A sum of squares for the Hubbard model on an open chain of five sites

The operator cᵢσ removes an electron of spin σ, with nᵢσ = c†ᵢσcᵢσ and nᵢ = nᵢ↑ + nᵢ↓. Summing over both spins, over all sites and over the bonds 1–2, 2–3, 3–4, 4–5, H = −Σ t(c†ᵢσcⱼσ + h.c.) + Σ U nᵢ↑nᵢ↓. There are N particles. Enclose the lowest eigenvalue E₀ for
  t = 3; U = 2; N = 2

Bounds are rounded outwards (lower ones down, upper ones up). Unless stated otherwise, percentages come from the rounded numbers as printed.

The aim is to write the energy as a constant plus squares A†A, whose means cannot be negative. H is unchanged by complex conjugation, ↑ ↔ ↓ and the site permutation (1 5)(2 4). Average the ground state over the group that these generate, and write ≃ between operators that then have equal means. Then H ≃ −24c†₁↑c₂↑ − 24c†₂↑c₃↑ + 4n₁↑n₁↓ + 4n₂↑n₂↓ + 2n₃↑n₃↓. Take
  A₁ = 5n₅↓ − 3c†₅↓c₄↓ (a G condition, as squares of one-body operators are called)
    A₁†A₁ = 9n₄↓ + 25n₅↓ − 9n₄↓n₅↓ − (15c†₄↓c₅↓ + h.c.) ≃ 25n₁↑ + 9n₂↑ − 30c†₁↑c₂↑ − 9n₁↑n₂↑
  A₂ = 9n₂↑ − 8c†₂↑c₃↑ (a G condition)
    A₂†A₂ = 81n₂↑ + 64n₃↑ − 64n₂↑n₃↑ − (72c†₂↑c₃↑ + h.c.) ≃ 81n₂↑ + 64n₃↑ − 144c†₂↑c₃↑ − 64n₂↑n₃↑
  (Σn − 2) ≃ −2 + 4n₁↑ + 4n₂↑ + 2n₃↑, whose mean is 0
Let W = 24A₁†A₁ + 5A₂†A₂ − 160(Σn − 2), and compare it with the energy term by term:
operator | coefficient in W | in 30H
c†₁↑c₂↑ | 24·(−30) = −720 | −720
c†₂↑c₃↑ | 5·(−144) = −720 | −720
n₁↑n₁↓ | 0 | 120
n₂↑n₂↓ | 0 | 120
n₃↑n₃↓ | 0 | 60
n₁↑ | 24·25 − 160·4 = −40 | 0
n₂↑ | 24·9 + 5·81 − 160·4 = −19 | 0
n₁↑n₂↑ | 24·(−9) = −216 | 0
n₃↑ | 5·64 − 160·2 = 0 | 0
n₂↑n₃↑ | 5·(−64) = −320 | 0
1 | −160·(−2) = 320 | 0
So 30H ≃ W − 320 + 40n₁↑ + 19n₂↑ + 120n₁↑n₁↓ + 216n₁↑n₂↑ + 120n₂↑n₂↓ + 320n₂↑n₃↑ + 60n₃↑n₃↓. As ⟨W⟩ ≥ 0 and products of n's have means in [0, 1] and the other terms in [−½, ½], E₀ ≥ −32/3 ≥ −10.6667.

For an upper bound, fill the orbital (2, 3, 3, 3, 2) with both spins. Then γᵢⱼ = ⟨c†ᵢcⱼ⟩ for one spin is the sum of vᵢvⱼ/|v|² over the orbitals v, so γ₁₁ = γ₅₅ = 4/35, γ₂₂ = γ₃₃ = γ₄₄ = γ₂₃ = γ₃₄ = 9/35, γ₁₂ = γ₄₅ = 6/35. By Wick's theorem, ⟨nᵢnⱼ⟩ = γᵢᵢγⱼⱼ − γᵢⱼ², without the last term for opposite spins, so ⟨n₁↑n₁↓⟩ = ⟨n₅↑n₅↓⟩ = 16/1225, ⟨n₂↑n₂↓⟩ = ⟨n₃↑n₃↓⟩ = ⟨n₄↑n₄↓⟩ = 81/1225. This gives −24·(6/35) − 24·(9/35) = −72/7 from the hopping and 4·(16/1225) + 6·(81/1225) = 22/49 from the interaction. So ⟨H⟩ = −482/49 ≤ −9.8367.

Hence −10.6667 ≤ E₀ ≤ −9.8367, a gap of 8.1% of the energy that the trial state gains by hopping (10.286). Numerically (uncertified) E₀ ≈ −9.9608, so the lower bound has 85% of the slack. Of the unrounded lower bound's slack in the ground state, in shares rounded to add up, the squares in turn hold 1%, 7%, and the leftover terms 92%.